Temple and Schur bounds for Cu₄ as a butterfly

All 4 sites are Cu²⁺ (s = 1/2). H = Σ J Sᵢ·Sⱼ over 5 bonds (model values, cm⁻¹):
J = 50 on 1–2
J = 25 on 1–4
J = 24 on 1–3
J = 20 on 2–3, 2–4
Bound E(S), the lowest energy of total spin S, and find the ground state's spin.

Bounds are rounded outwards (lower ones down, upper ones up), and the terms of Schur's sum are rounded up. Errors and differences come from the printed numbers.

With S(…) summing spins, H is H₀ = 50 S₁·S₂ + 20 S(1,2)·S(3,4) plus V = 4 S₁·S₃ + 5 S₁·S₄. If S(1,2) and S(3,4) have spins a and b, H₀ has Kambe's levels ε = 15 a(a+1) − 10 b(b+1) + 10 S(S+1) − 37.5. Piece by piece,
  4 S₁·S(3,4) ≥ −4×(1/2)×(1 + 1) = −4
  S₁·S₄ ≥ −(1/2)×(1/2 + 1) = −0.75
Pairs in several pieces get their full J: 4 + 1 = 5 on 1–4. So V ≥ −4 − 0.75 = −4.75.

By Weyl, a sector's nth level is at least its nth ε − 4.75; ρ is this bound for n = 2. Its first Kambe state has ⟨H⟩ = η ≥ E, where each bond of V adds J × projection factors × the dot product of the groups it joins. V's squared elements w to other states follow from 6j symbols, and only nonzero ones are listed. Temple gives E ≥ η − Σw/(ρ − η) if η < ρ. The Schur complement gives E ≥ L if L < ρ and Σ w/(ε − 4.75 − L) ≤ η − L.

S = 1, 3 multiplets: (a, b) = (0, 1) at ε = −37.5, (1, 1) at −7.5, (1, 0) at 12.5.
  η = −37.5 + 0 + 0 = −37.5, and ρ = −12.25.
  To (1, 1) at −7.5: w = (4 + 5)²×1/8 = 10.125
  To (1, 0) at 12.5: w = (4 − 5)²×1/16 = 0.0625
  Temple: E ≥ −37.5 − 10.1875/25.25 ≥ −37.904.
  Schur: L = −37.897 works, as 10.125/25.647 + 0.0625/45.647 ≤ 0.3948 + 0.0014 = 0.3962 ≤ 0.397.

S = 0, 2 multiplets: (a, b) = (0, 0) at ε = −37.5, (1, 1) at −27.5.
  η = −37.5 + 0 + 0 = −37.5, and ρ = −32.25.
  To (1, 1) at −27.5: w = (4 − 5)²×3/16 = 0.1875
  Temple: E ≥ −37.5 − 0.1875/5.25 ≥ −37.536.
  Schur: L = −37.536 works, as 0.1875/5.286 ≤ 0.0355 ≤ 0.036.

Diagonalization certifies −37.86184 ≤ E(1) ≤ −37.86183. Errors from that upper end, relative to η − E ≈ −37.5 + 37.86183 = 0.36183, with Schur and Ritz keeping the lowest Kambe states exactly:
  Weyl: ≥ −42.25 (1213%)
  Temple: ≥ −37.904 (12%)
  1 state: ≥ −37.897 (9.7%), ≤ −37.5 (100%)
  2 states: ≥ −37.86202 (0.053%), ≤ −37.8601 (0.48%)
Second-order perturbation theory, −37.5 − 10.125/30 − 0.0625/50 ≈ −37.839, is too high by 6.3% of η − E.

For other spins Weyl gives E(2) ≥ 27.75 from (1, 1). So S = 1 is lowest, by between −37.536 + 37.86183 = 0.32583 and −37.5 + 37.86184 = 0.36184 cm⁻¹.